Free energy of a sixteen-vertex model on the square lattice

Each edge of the infinite square lattice is empty (0) or carries a bond (1). A vertex has Boltzmann weight 3 with one bond; 2 with two bonds at a right angle; 1 with three bonds or four bonds; and is otherwise forbidden. Bound κ = lim Z^(1/N), where Z sums these weights on a rectangle of N vertices, with the outgoing edges free. The free energy per vertex is −kT ln κ.

Bounds are rounded outwards (lower ones down, upper ones up), and the gaps between them come from the printed numbers.

Let λₙ and μₙ be the growth factors of Z per row on an open strip and on a cylinder, with rows of n vertices. Building Z column by column instead uses a matrix S that is symmetric, because the weights are mirror symmetric. Rayleigh's principle for S, with half of a strip as trial vector, gives κ^(n−m) ≥ λₙ/λₘ for even m < n, and tr Sⁿ gives κⁿ ≤ μₙ for even n (Calkin–Wilf).

Each growth factor is the top eigenvalue of a transfer matrix T, in which a row stands for the n edges that lead to the next. Rows equivalent under spatial symmetry form one class. Entry (i, j) sums the weights of all rows of class j that can follow one of class i. Rows that are forbidden, or that nothing can follow, are left out.

With no vertices a row is one free edge, so λ₀ = 2.
Strip of 1, on 0, 1: T = [6 8; 8 3], so λ₁ = (9 + √265)/2 ≈ 12.639.
Strip of 2, on 00, 01, 11: T = [18 48 34; 24 43 11; 34 22 5] has the characteristic factor x³ − 66x² − 1471x + 20050, so λ₂ ≈ 81.091.
Cylinder of 2, joined both ways round, on 00, 01, 11: T = [18 24 18; 12 24 5; 18 10 3] has the characteristic factor x³ − 45x² − 104x + 3924, so μ₂ ≈ 45.387.
Strip of 3, on 000, 001, 010, 011, 101, 111: T = [54 144 72 204 90 144; 72 117 102 177 39 47; 72 204 27 66 144 39; 102 177 33 54 47 19; 90 78 144 94 12 15; 144 94 39 38 15 8] maps (35, 29, 29, 24, 24, 20) to (18090, 14995, 15039, 12464, 12432, 10329), so 10329/20 ≤ λ₃ ≤ 12464/24. Numerically, λ₃ ≈ 517.74.
Cylinder of 3, on 000, 001, 011, 111: T = [0 108 144 76; 36 105 112 21; 48 112 48 9; 76 63 27 4] maps (21, 19, 16, 13) to (5344, 4816, 4021, 3277), so 4021/16 ≤ μ₃ ≤ 5344/21. Numerically, μ₃ ≈ 252.89.
Strip of 4, on 0000, 0001, 0010, 0011, 0101, 0110, 0111, 1001, 1011, 1111: T = [162 432 432 612 540 306 864 306 768 610; 216 387 576 483 501 432 751 99 288 199; 216 576 387 531 549 99 258 384 757 167; 306 483 531 655 288 117 224 123 262 81; 270 501 549 288 646 141 212 165 241 53; 306 864 198 234 282 45 114 610 334 73; 432 751 258 224 212 57 97 199 134 30; 306 198 768 246 330 610 398 45 108 65; 384 288 757 262 241 167 134 54 86 26; 610 398 334 162 106 73 60 65 52 13] maps (42, 35, 35, 29, 29, 29, 24, 29, 24, 20) to (139568, 115628, 115804, 95933, 95982, 96193, 79671, 95805, 79499, 65962), so 65962/20 ≤ λ₄ ≤ 139568/42. Numerically, λ₄ ≈ 3310.7.
Cylinder of 4, on 0000, 0001, 0011, 0101, 0111, 1111: T = [162 432 648 252 816 322; 108 504 498 267 532 89; 162 498 457 156 238 39; 126 534 312 340 214 23; 204 532 238 107 113 14; 322 356 156 46 56 7] maps (44, 35, 29, 29, 24, 20) to (74372, 59125, 48827, 48738, 40593, 33970), so 48738/29 ≤ μ₄ ≤ 33970/20. Numerically, μ₄ ≈ 1687.7.

Each eigenvalue lies between a Rayleigh quotient and the largest ratio (Tv)ᵢ/vᵢ of a positive vector (Collatz–Wielandt), and what follows uses those enclosures unrounded, or the exact values. The table skips some odd n, takes the best m, and gives the least gap so far in ln κ over the estimated entropy, Δ ≈ 1.05 per vertex.
n | m | κ ≥ | κ ≤ | gap/Δ | time
1 | 0 | 6.3197 | – | – | <0.01 s
2 | 0 | 6.3675 | 6.7370 | 5.4% | <0.01 s
3 | 2 | 6.3846 | – | 5.1% | <0.01 s
4 | 2 | 6.3896 | 6.4096 | 0.30% | <0.01 s
5 | 4 | 6.3913 | – | 0.27% | <0.01 s
6 | 4 | 6.3919 | 6.3934 | 0.022% | <0.01 s
8 | 6 | 6.39214 | 6.39227 | 0.0019% | <0.01 s
10 | 8 | 6.392172 | 6.392183 | 0.00016% | 0.02 s
12 | 10 | 6.39217456 | 6.39217551 | 1.4×10⁻⁵% | 0.05 s
14 | 12 | 6.392174828 | 6.392174916 | 1.3×10⁻⁶% | 0.2 s
16 | 14 | 6.3921748557 | 6.3921748640 | 1.2×10⁻⁷% | 0.7 s

Parity matters here: λ₂/λ₁ = 6.416 exceeds κ and μ₃^(1/3) = 6.324 is below κ.

Altogether 1.8550745634 ≤ ln κ ≤ 1.8550745648. With all weights raised to the powers 1 ∓ 0.0001, μ₁₆ gives κ ≤ 6.3916572970 and κ ≤ 6.3926924870. As ln κ is convex in that power, chords to κ ≥ 6.3921748557 bound its slope, the mean log weight per vertex: 0.809708 ≤ ⟨ln w⟩ ≤ 0.809757. So the entropy has 1.045317 ≤ ln κ − ⟨ln w⟩ ≤ 1.045367.